Random springs in a harmonic edge-centred diamond lattice: the zero-point energy

Atoms of mass 1 on the infinite edge-centred diamond lattice (a B site divides each bond of a diamond lattice of A sites) have one displacement x each. An A site (1/3 of all) has 4 neighbours, and a B site has 2 neighbours. A bond costs ½K(x_i − x_j)², with K = 1, and each site has a tether 2x². Independently, with probability 1/2, each bond has its stiffness multiplied by 1/9.
Bound the quantum ground-state energy per atom, e, with ħ = 1.

Bounds and ranges, including those in percent, are rounded outwards (lower ends down, upper ends up). Gaps and other percentages come from the printed bounds.

Let ξ = 1 or 1/9 be the factor on a bond's stiffness, so that ξ_k = ⟨ξᵏ⟩ = 5/9, 41/81, 365/729, 3281/6561. With D the force-constant matrix in mass-weighted coordinates, e = ½ tr √D per atom. This is 1.278469 to 1.278470 if every ξ = 1, and 1.036070 to 1.036071 if every ξ = 1/9. It is jointly concave in the ξ's and, as a trace norm, jointly convex in their square roots. By Jensen's inequality, the uniform crystal with ξ = 5/9 gives e ≤ 1.1655, and that with ξ = 4/9 = ⟨√ξ⟩² gives e ≥ 1.1349. Raising one ξ lowers D^(−1/2), and with it the slope of e in any other, so e is also concave in the probability. Two pure domains thus give e ≥ 1/2 × 1.278469 + 1/2 × 1.036070 ≥ 1.1572.

At most μ₀ = 1 mode per atom can have ω > 0. The moments μ_k = tr Dᵏ per atom are sums over closed walks on the springs. Staying on one has the weight K(1/m_i + 1/m_j), and stepping to another at the same atom ±K/m (a tether is a spring with one end fixed). Using one bond j times brings a factor ξ_j:
μ₁ = 4 + (8/3)ξ₁ = 148/27
μ₂ = 16 + (64/3)ξ₁ + (16/3)ξ₂ + (16/3)ξ₁² = 2608/81
μ₃ = 64 + 128ξ₁ + 64ξ₂ + 64ξ₁² + (32/3)ξ₃ + 32ξ₁ξ₂ + 8ξ₁³ = 443896/2187
μ₄ = 256 + (2048/3)ξ₁ + 512ξ₂ + 512ξ₁² + (512/3)ξ₃ + 512ξ₁ξ₂ + 128ξ₁³ + (64/3)ξ₄ + (256/3)ξ₁ξ₃ + 48ξ₂² + 96ξ₁²ξ₂ + 8ξ₁⁴ = 8964184/6561

Now 2e sums ω over the modes, and μ_k sums ω²ᵏ. By Hölder's inequality, e ≤ ½√(μ₀μ₁) ≤ 1.1707 and e ≥ ½√(μ₁³/μ₂) ≥ 1.1308. Polynomials that are nonnegative for ω ≥ 0 and have no odd power beyond ω, summed over the modes, do better:
(ω − 2)²(ω − 3)²(ω² + 10ω + 31) = ω⁶ − 32ω⁴ + 583ω² − 1500ω + 1116 ≥ 0, so 3000e ≤ 1116μ₀ + 583μ₁ − 32μ₂ + μ₃, or e ≤ 1.1615.
ω(ω − 2)²(ω − 3)²(31ω³ + 310ω² + 1111ω + 1500) = 31ω⁸ − 842ω⁶ + 8623ω⁴ − 50004ω² + 54000ω ≥ 0, so 108000e ≥ 50004μ₁ − 8623μ₂ + 842μ₃ − 31μ₄, or e ≥ 1.1574.

Such polynomials with n double roots need the moments up to μ_2n, and the best roots are Gauss nodes. The moments are exact, from an expansion in the fluctuations of ξ with the listed number of terms.
n | μ_2n/μ_(2n−1) | terms | e ≥ | e ≤ | gap/upper bound | seconds from n − 1 to n
2 | 6.73 | 115 | 1.16004 | 1.16110 | 0.091% | 0.005
3 | 7.45 | 547 | 1.160930 | 1.160971 | 0.0035% | 0.006
4 | 7.92 | 2516 | 1.160966 | 1.160968 | 0.00017% | 0.01
In all, 1.160966 ≤ e ≤ 1.160968.

The random mixture lies 0.319% to 0.320% above two pure domains. At other probabilities, with n = 7:
probability | μ₁ | μ₂ | e ≥ | e ≤ | excess over domains
0.1 | 868/135 | 44.671 | 1.255528 | 1.255529 | 0.103% to 0.104%
0.25 | 164/27 | 9680/243 | 1.220600 | 1.220601 | 0.224% to 0.225%
0.75 | 44/9 | 2032/81 | 1.099486 | 1.099487 | 0.256% to 0.257%
0.9 | 68/15 | 14224/675 | 1.061675 | 1.061676 | 0.128% to 0.129%